A nuclear rotor with two frozen quasiparticles at spin 11: bounds from sums of squares

A rigid core with rotational constants a_k = 4, 12, 3 carries a fixed angular momentum j = (11/2, 0, 9/2). Its energy is Σ a_k (S_k − j_k)², less the constant 181.75. On the 23 states of S = 11, with [S_x, S_y] = iS_z,
H = 4 S_x² + 12 S_y² + 3 S_z² − 44 S_x − 27 S_z.
Bound the lowest eigenvalue E.

Bounds are rounded outwards (lower ones down, upper ones up). Gaps and percentages come from the printed numbers, unless stated otherwise.

A coherent state along the unit vector n has ⟨S_x²⟩ = 115.5 n_x² + 5.5, so ⟨H⟩ = 462 n_x² + 1386 n_y² + 346.5 n_z² − 484 n_x − 297 n_z + 104.5. At n = (√0.5239, 0, 0.69), E ≤ −43.7. At the unrounded minimum the curvatures of ⟨H⟩/S are 49.27 and 228.4, so harmonic fluctuations would lower its −43.76 by (√228.4 − √49.27)²/4, to −60.14 (uncertified). With m the projection on the unrounded best n, the states m = 10 and 9 lie 139 and 269 above m = 11, and |⟨11|H|9⟩| ≈ 64.8. Mixing m ≥ 9 gives E ≤ −58.55, m ≥ 7 gives E ≤ −60.83, m ≥ 3 gives E ≤ −61.24 and m ≥ −5 gives E ≤ −61.25.

Berezin–Lieb. H is an integral over coherent-state projectors, which resolve the identity, of a function found by S_x → 12 n_x and S_x² → 12·12.5 n_x² − 6. So E is at least that function's minimum on the sphere. The function is 600 n_x² + 1800 n_y² + 450 n_z² − 528 n_x − 324 n_z − 114. Adding −225 (n² − 1) and completing squares, E ≥ −114 + 225 − 264²/375 − 162²/225 ≥ −191.5.

Real squares. Adding −1.3 times the Casimir S_x² + S_y² + S_z² = 132 gives H − 171.6 = 2.7 S_x² + 10.7 S_y² + 1.7 S_z² − 44 S_x − 27 S_z. Completing each square, E ≥ 171.6 − 22²/2.7 − 13.5²/1.7 ≥ −114.9. Equality would need the sharp values S_x ≈ 8.15, S_y = 0 and S_z ≈ 7.94, against ΔS_y ΔS_z ≥ |⟨S_x⟩|/2 ≈ 4.075.

Complex squares are positive too, and bring in the commutators:
A = 2.57 S_x + 3.9 iS_y − 20.65, A†A = 6.6049 S_x² + 15.21 S_y² − 106.141 S_x − 10.023 S_z + 426.4225,
B = 1.57 S_z − 2.7 iS_y − 11.55, B†B = 7.29 S_y² + 2.4649 S_z² − 4.239 S_x − 36.267 S_z + 133.4025.
With −1.43 times the Casimir,
H − 188.76 = 2.57 S_x² + 10.57 S_y² + 1.57 S_z² − 44 S_x − 27 S_z = A†A/2.57 + B†B/1.57 + r S_y² − 20.65²/2.57 − 11.55²/1.57,
where r = 10.57 − 3.9²/2.57 − 2.7²/1.57 ≈ 0.0084 > 0. So E ≥ 188.76 − 20.65²/2.57 − 11.55²/1.57 ≥ −62.14.

Diagonalization gives E ≤ −61.2560, which is about 17.5 below the best coherent state's −43.76. Gaps are shares of that 17.5. The ground state's unrounded moments give ⟨A†A/2.57⟩ ≈ 0.40, ⟨B†B/1.57⟩ ≈ 0.46 and ⟨r S_y²⟩ ≈ 0.021. The harmonic estimate is too high by 6.4%. The best sums of squares of polynomials of degree d in the spin give these bounds, beside the (uncertified) moments of their dual solutions. Each row has its own certificate, which isn't printed, so d = 1 can beat the rounded squares above.
d | operators | E ≥ | gap | ⟨S_x²⟩ | ⟨S_y²⟩ | ⟨S_z²⟩ | ⟨S_x⟩ | ⟨S_z⟩ | time
1 | 4 | −62.0982 | 4.8% | 69.74 | 2.37 | 59.88 | 8.01 | 7.29 | 20 ms
2 | 9 | −61.2562 | 0.0011% | 69.46 | 2.49 | 60.05 | 8.00 | 7.31 | 50 ms
exact | – | −61.2561 | – | 69.46 | 2.49 | 60.05 | 8.00 | 7.31 | –

For other spins, with the linear terms multiplied by S/11, the energy, that scale and each method's gap are below. The row S = 11 uses the figures above, and the others unrounded ones.
S | E ≤ | scale | Berezin–Lieb | real squares | d = 1 | d = 2
5/2 | 8.8 | 3.95 | 839% | 300% | 23% | 0.15%
11/2 | 1.6 | 8.75 | 770% | 303% | 9.9% | ≤0.01%
11 | −61.2 | 17.5 | 744% | 307% | 4.8% | 0.0011%
22 | −380.1 | 35.0 | 733% | 309% | 2.4% | ≤0.01%
44 | −1791.2 | 69.9 | 726% | 309% | 1.2% | ≤0.01%